Two atoms in a one-dimensional trap with a point barrier

Atoms A and B of masses 6 and 1 move on a continuous line, each in a harmonic trap with ħ = ω = 1, at whose centre sits a fixed point barrier C. Pairs repel by gδ(x − x′), with g(AB) = 2, g(AC) = 10 and g(BC) = 2. E is the second level of even parity.

Bounds are rounded outwards (lower ones down, upper ones up). Gaps come from the printed numbers.

In mass-scaled coordinates this is a plane oscillator, where a pair of reduced mass μ makes a δ line of strength γ = g√μ: 2√(6/7) = 1.8516 for AB, 10√6 = 24.495 for AC and 2√1 = 2.0000 for BC. Each ordering fills a wedge of angle φ, with cos²φ = (6/7) × 6/6² = 1/7 (67.792°) for BAC, cos²φ = (6/7) × 1/1² = 6/7 (22.208°) for ABC and φ = 90° for ACB. Free levels are 1, 3, 3, 3, 5, 5, 5, 5, …, and hard cores on all three pairs give 1 + 180°/67.792° in BAC, so 3 ≤ E ≤ 3.656.

In the free states with (2, 0), (1, 1) and (0, 2) quanta along and across AB, √π V = 1.8516 × [[1, 0, 0], [0, 0, 0], [0, 0, 1/2]] + 24.495 × [[19/49, −0.1414, 9/49], [−0.1414, 18/49, 0.3888], [9/49, 0.3888, 73/98]] + 2.0000 × [[73/98, −0.3888, 9/49], [−0.3888, 18/49, 0.1414], [9/49, 0.1414, 19/49]] ≈ [[12.839, −4.241, 4.866], [−4.241, 9.733, 9.806], [4.866, 9.806, 19.948]], with eigenvalues 0.644, 15.651 and 26.225, so first order estimates 3 + 0.644/√π = 3.363.

Weinstein weakens each line by letting it act on only n Hermite modes. With G their free resolvent, each negative eigenvalue of 1/γ + G(ε) is a level lifted above ε. Take ε = 3.05 and the mode exp(−x²/2), which leaves 2.55 for the motion across. On one line G = Γ(−1.025)/2Γ(−0.525) = −5.5767. Between lines √π G = Σⱼ C(2j, j) 4⁻ʲ cos²ʲφ/(2j + 1 − ε):
AB and AC: −1/2.05 − (1/14)/0.05 + (3/392)/1.95 + (5/5488)/3.95 + 0.000114/5.95 + …, so the whole series gives G = −1.0788
AB and BC: −1/2.05 − (3/7)/0.05 + (27/98)/1.95 + (135/686)/3.95 + (405/2744)/5.95 + …, so G = −4.9639
AC and BC: −1/2.05, so G = −0.2752.
On AB, AC and BC, 1/γ + G = [[0.5401 − 5.5767, −1.0788, −4.9639], [−1.0788, 0.0408 − 5.5767, −0.2752], [−4.9639, −0.2752, 0.5000 − 5.5767]], with eigenvalues −10.2, −5.40 and −0.033. Of four free levels under 3.05, one can stay, so E ≥ 3.05. At 3.1, [[−2.205, −0.669, −2.537], [−0.669, −2.704, −0.269], [−2.537, −0.269, −2.245]] lifts two of four, too few.

Rayleigh–Ritz with polynomials in each wedge's polar coordinates gives upper bounds. Gaps are relative to the shift from 3, about 0.321.
n | trial functions | lower | upper | gap | time
1 | hard cores | 3.05 | 3.66 | 190% | 0.14 s
2 | 19 | 3.311 | 3.337 | 8.1% | 0.16 s
4 | 61 | 3.31988 | 3.32077 | 0.28% | 0.23 s
8 | 127 | 3.32057 | 3.32075 | 0.056% | 0.40 s
16 | 271 | 3.320704 | 3.320748 | 0.014% | 1.0 s
32 | 433 | 3.320735 | 3.320748 | 0.0040% | 3.8 s
So 3.320735 ≤ E ≤ 3.320748. Eight modes give 3.000 without AB (whose trial ⟨V⟩ is 0.190), 3.127 without AC (whose trial ⟨V⟩ is 0.017) and 3.299 without BC (whose trial ⟨V⟩ is 0.012).

The same methods enclose the other low levels of this symmetry.
level | free | bounds (lower at n = 8) | all cores hard
lowest | 1 | [2.7497, 2.7509] | 1 + 180°/90.000° ≈ 3.000 in ACB
third | 3 | [4.57829, 4.57927] | 3 + 180°/90.000° ≈ 5.000 in ACB
fourth | 3 | [4.7194, 4.7223] | 1 + 360°/90.000° ≈ 5.000 in ACB
fifth | 5 | [5.27110, 5.27156] | 3 + 180°/67.792° ≈ 5.655 in BAC
sixth | 5 | [5.611234, 5.611286] | 1 + 360°/67.792° ≈ 6.310 in BAC

Scaling all couplings:
g(AB), g(AC), g(BC) | lower at n = 16 | upper
0.2, 1, 0.2 | 3.0361220 | 3.0361225
1, 5, 1 | 3.179493 | 3.179516
4, 20, 4 | 3.457850 | 3.457884
20, 100, 20 | 3.6100242 | 3.6100337